Effective mass along ∇z from the ground state's density, in a monoclinic lattice with space group P2₁

In the infinite continuum, H = −∇² + (∇²√ρ)/√ρ has ground state √ρ, where

ρ = 1 − 0.1 C₁ − 0.4 C₂ − 0.15 C₃ − 0.2 C₄
C₁ = cos x
C₂ = sin x sin y
C₃ = sin x cos y
C₄ = sin y sin z

The coordinates are the phases of the reciprocal basis vectors, in which ∇² = ∂x² + 0.5∂x∂z + 0.75∂y² + 2∂z². For small k along ∇z the lowest band is φ|k|². Bound φ = m/m*, which is also a mean-field condensate's superfluid fraction at this density.

Bounds are rounded outwards (lower ones down, upper ones up). Percentages come from the printed numbers.

For periodic u, the state √ρ exp(iκ(z + u)) has energy κ²J, where J = ⟨ρ|∇(z + u)|²⟩ is a mean over the cell. The best u is exact to order κ², so φ = min J/2. Subdividing the cell proves 0.36 ≤ ρ ≤ 1.64, so φ ≥ 0.36. By Cauchy–Schwarz, any conserved current also gives a lower bound. A uniform one gives φ ≥ 1/⟨1/ρ⟩ ≥ 0.93. At fixed z, ρ averages to 1, so no u(z) improves on φ ≤ 1.

Any u has a residual r = ∇·ρ∇(z + u), and correcting it would lower J by exactly ⟨r (−∇·ρ∇)⁻¹ r⟩. Replacing ρ there by its extremes puts the minimum between J − R/0.36 and J − R/1.64, where R = ⟨r (−∇²)⁻¹ r⟩. These 21 waves are needed, with −∇²f = tf:

wave | t | mean square
f₁ = sin x | 1 | 1/2
f₂ = cos x cos y | 1.75 | 1/4
f₃ = cos x sin y | 1.75 | 1/4
f₄ = sin y cos z | 2.75 | 1/4
f₅ = cos y | 0.75 | 1/2
f₆ = sin y | 0.75 | 1/2
f₇ = sin(x − z) | 2.5 | 1/2
f₈ = cos(x − z) sin y | 3.25 | 1/4
f₉ = sin(x + z) | 3.5 | 1/2
f₁₀ = sin 2x | 4 | 1/2
f₁₁ = cos(x + z) sin y | 4.25 | 1/4
f₁₂ = cos 2x cos y | 4.75 | 1/4
f₁₃ = cos 2x sin y | 4.75 | 1/4
f₁₄ = sin(x − z) sin 2y | 5.5 | 1/4
f₁₅ = sin(x − z) cos 2y | 5.5 | 1/4
f₁₆ = sin(x + z) sin 2y | 6.5 | 1/4
f₁₇ = sin(x + z) cos 2y | 6.5 | 1/4
f₁₈ = sin 2x sin 2y | 7 | 1/4
f₁₉ = sin 2x cos 2y | 7 | 1/4
f₂₀ = sin 2z | 8 | 1/2
f₂₁ = cos 2y sin 2z | 11 | 1/4

∇z·∇C₁ = −0.25 f₁, ∇z·∇C₂ = 0.25 f₃, ∇z·∇C₃ = 0.25 f₂ and ∇z·∇C₄ = 2 f₄. So u = 0 has r = 0.025 f₁ − 0.0375 f₂ − 0.1 f₃ − 0.4 f₄ and R = 0.025²×(1/2)/1 + 0.0375²×(1/4)/1.75 + 0.1²×(1/4)/1.75 + 0.4²×(1/4)/2.75 ≈ 0.016487, giving 0.9771 ≤ φ ≤ 0.9950. Next vary u in f₁, f₂, f₃ and f₄.

−∇·(C₁∇f₁) = f₁₀
−∇·(C₂∇f₁) = −f₁₃
−∇·(C₃∇f₁) = −f₁₂
−∇·(C₄∇f₁) = (3/8) f₈ − (5/8) f₁₁
−∇·(C₁∇f₂) = (3/8) f₅ + (11/8) f₁₂
−∇·(C₂∇f₂) = (7/8) f₁₈
−∇·(C₃∇f₂) = (1/2) f₁₀ + (7/8) f₁₉
−∇·(C₄∇f₂) = −(9/16) f₁₄ + (11/16) f₁₆
−∇·(C₁∇f₃) = (3/8) f₆ + (11/8) f₁₃
−∇·(C₂∇f₃) = (1/2) f₁₀ − (7/8) f₁₉
−∇·(C₃∇f₃) = (7/8) f₁₈
−∇·(C₄∇f₃) = −(3/16) f₇ + (5/16) f₉ + (9/16) f₁₅ − (11/16) f₁₇
−∇·(C₁∇f₄) = (5/4) f₈ + (3/2) f₁₁
−∇·(C₂∇f₄) = (7/16) f₇ + (9/16) f₉ − (13/16) f₁₅ − (15/16) f₁₇
−∇·(C₃∇f₄) = (13/16) f₁₄ + (15/16) f₁₆
−∇·(C₄∇f₄) = f₂₀ − (11/8) f₂₁

With coefficients c₁, c₂, c₃ and c₄, J = 2 − 0.025 c₁ + 0.01875 c₂ + 0.05 c₃ + 0.2 c₄ + 0.5 c₁² + 0.4375 c₂² + 0.4375 c₃² + 0.6875 c₄². Near its minimum, u = 0.03 f₁ − 0.02 f₂ − 0.06 f₃ − 0.15 f₄ has J ≈ 1.983544 and
r = −0.005 f₁ − 0.0025 f₂ + 0.005 f₃ + 0.0125 f₄ − 0.00075 f₅ − 0.00225 f₆ − 0.024 f₇ − 0.0165 f₈ − 0.0375 f₉ − 0.0105 f₁₀ − 0.02625 f₁₁ − 0.00725 f₁₂ − 0.02025 f₁₃ − 0.01603125 f₁₄ + 0.042 f₁₅ − 0.02384375 f₁₆ + 0.0645 f₁₇ − 0.014875 f₁₈ + 0.018375 f₁₉ − 0.03 f₂₀ + 0.04125 f₂₁.
Then R ≈ 0.000839 (its largest parts being 24% from f₉, 19% from f₁₇ and 14% from f₇), so 0.99060 ≤ φ ≤ 0.99152. The best u has the symmetry of ∇z·∇ρ, and all such waves up to a cutoff give:

symmetrized waves in u | J/2 ≤ | φ ≥ | φ ≤ | width/(1 − φ) | time
9 with t ≤ 2.75 | 0.99170 | 0.99078 | 0.99150 | 8.3% | 1 ms
22 with t ≤ 5 | 0.99156 | 0.99100 | 0.99144 | 5.1% | 14 ms
50 with t ≤ 9.25 | 0.991365 | 0.991280 | 0.991347 | 0.77% | 10 ms
112 with t ≤ 16 | 0.9913304 | 0.9913243 | 0.9913291 | 0.055% | 16 ms
247 with t ≤ 27.5 | 0.99132763 | 0.99132745 | 0.99132760 | 0.0017% | 25 ms

So 1.00874826 ≤ m*/m ≤ 1.00874843. Second order in ρ − 1 gives 1 − 0.016487/2, which is provably too high, by about 4.9% of 1 − φ. Along ∇x, φ lies in [0.96755, 0.96756], so that direction is heavier. Along ∇y, φ lies in [0.97690, 0.97691], so that direction is heavier.

Changing the modulation gives:

ρ | second order | certified φ
1 − 0.05 C₁ − 0.2 C₂ − 0.075 C₃ − 0.1 C₄ | 0.99794 | [0.99791, 0.99792]
1 − 0.4 C₂ − 0.15 C₃ − 0.2 C₄ | 0.99191 | [0.99152, 0.99153]
1 − 0.1 C₁ − 0.15 C₃ − 0.2 C₄ | 0.99247 | [0.99237, 0.99238]
1 − 0.1 C₁ − 0.4 C₂ − 0.2 C₄ | 0.99186 | [0.99145, 0.99146]
1 − 0.1 C₁ − 0.4 C₂ − 0.15 C₃ | 0.99903 | [0.99899, 0.99900]